Where the heavier nuclei go in He₂H₂⁵⁺ as a piece of the face-centred cubic lattice

Sites 1–4 are fixed at (0,1,0), (1,0,0), (1,1,1) and (2,2,1), in units of 2.2/√2. Arrangement I has He on 1 and 2; II has He on 1 and 3; III has He on 1 and 4; IV has He on 3 and 4. The other sites hold protons. An electron in ℝ³ has H = −½Δ − Σ Zᵢ/rᵢ in atomic units, Zᵢ being the 4 charges and rᵢ its distances to them. How do I, II, III and IV rank by the ground energy E, and by E + U with the nuclear repulsion U?

Bounds are rounded outwards (lower ones down, upper ones up). Differences and the percentage come from the printed bounds.

First, each one's point group, its repulsion, and the upper bound from an atomic orbital exp(−Zᵢrᵢ) on the best site:
I (Cs): U = 9/2.2 + 4/√14.52 is in [5.14063, 5.14064]. Site 1 feels the potential 3/2.2 + 1/3.81 ≈ 1.63, and gives E ≤ −3.62.
II (C₁): U = 10/2.2 + 3/√14.52 is in [5.33275, 5.33276]. Site 3 feels the potential 4/2.2 ≈ 1.82, and gives E ≤ −3.81.
III (C₁): U = 7/2.2 + 6/√14.52 is in [4.75640, 4.75641]. Site 1 feels the potential 2/2.2 + 2/3.81 ≈ 1.43, and gives E ≤ −3.43.
IV (Cs): U = 9/2.2 + 4/√14.52 is in [5.14063, 5.14064]. Site 3 is as in II.

By Lieb's monotonicity theorem, E can't fall if none of the 6 distances shrinks. No matching of equal nuclei does that for any two of I, II, III and IV.

Write E = −k²/2. Relative to −½Δ + k²/2, each k/rᵢ has the eigenvalue 1/n on the nth shell of Sturmians (hydrogen orbitals with exponent k) about its site. Raising these to 1/(N+1) past shell N can only strengthen the attraction, and dropping them only weaken it, so finite matrices enclose E (Birman–Schwinger). The table has these enclosures, and how many of the 6 pairs they order.
N | I | II | III | IV | by E | by E+U | time
2 | [−5.59, −2.54] | [−5.59, −2.56] | [−5.56, −2.24] | [−5.59, −2.48] | 0 | 0 | 40 ms
4 | [−4.20, −3.35] | [−4.23, −3.48] | [−4.04, −2.92] | [−4.19, −3.38] | 0 | 0 | 60 ms
6 | [−3.94, −3.62] | [−4.02, −3.77] | [−3.67, −3.23] | [−3.97, −3.72] | 2 | 0 | 0.2 s
9 | [−3.86, −3.74] | [−3.947, −3.864] | [−3.55, −3.38] | [−3.899, −3.811] | 4 | 2 | 1.6 s

N = 9 leaves open I/IV, II/IV in E, and I/II, I/III, I/IV, III/IV in E + U. The ground state is invariant under its point group, and the same shells give a floor ρ under the second invariant level. So an invariant Gaussian trial function with variance σ² has Temple's E ≥ ⟨H⟩ − σ²/(ρ − ⟨H⟩).
I: 277 functions (2.9 s) give E ≤ ⟨H⟩ ≤ −3.810204 and σ² ≤ 0.000287; with ρ = −2.64, E(I) ≥ −3.810204 − 0.000287/1.170204 ≥ −3.81045.
II: 452 functions (4.4 s) give E ≤ ⟨H⟩ ≤ −3.914040 and σ² ≤ 0.000240; with ρ = −3.61, E(II) ≥ −3.914040 − 0.000240/0.30404 ≥ −3.91483.
III: 452 functions (4.3 s) give E ≤ ⟨H⟩ ≤ −3.47815 and σ² ≤ 0.000131; with ρ = −3.36, E(III) ≥ −3.47815 − 0.000131/0.11815 ≥ −3.4793.
IV: 277 functions (2.9 s) give E ≤ ⟨H⟩ ≤ −3.863548 and σ² ≤ 0.000216; with ρ = −3.47, E(IV) ≥ −3.863548 − 0.000216/0.393548 ≥ −3.86410.

With the best bounds above, the differences in E are IV − II in [0.0499, 0.0513], I − IV in [0.05309, 0.05390] and III − I in [0.3309, 0.3323]. So II < IV < I < III. The widest enclosure is 0.26% of the least difference between II and III, 0.43474. The differences in E + U are III − IV in [0.0000, 0.0018], I − III in [0.0519, 0.0534] and II − I in [0.0874, 0.0886]. So IV < III < I < II. IV beats III although its nuclei repel more.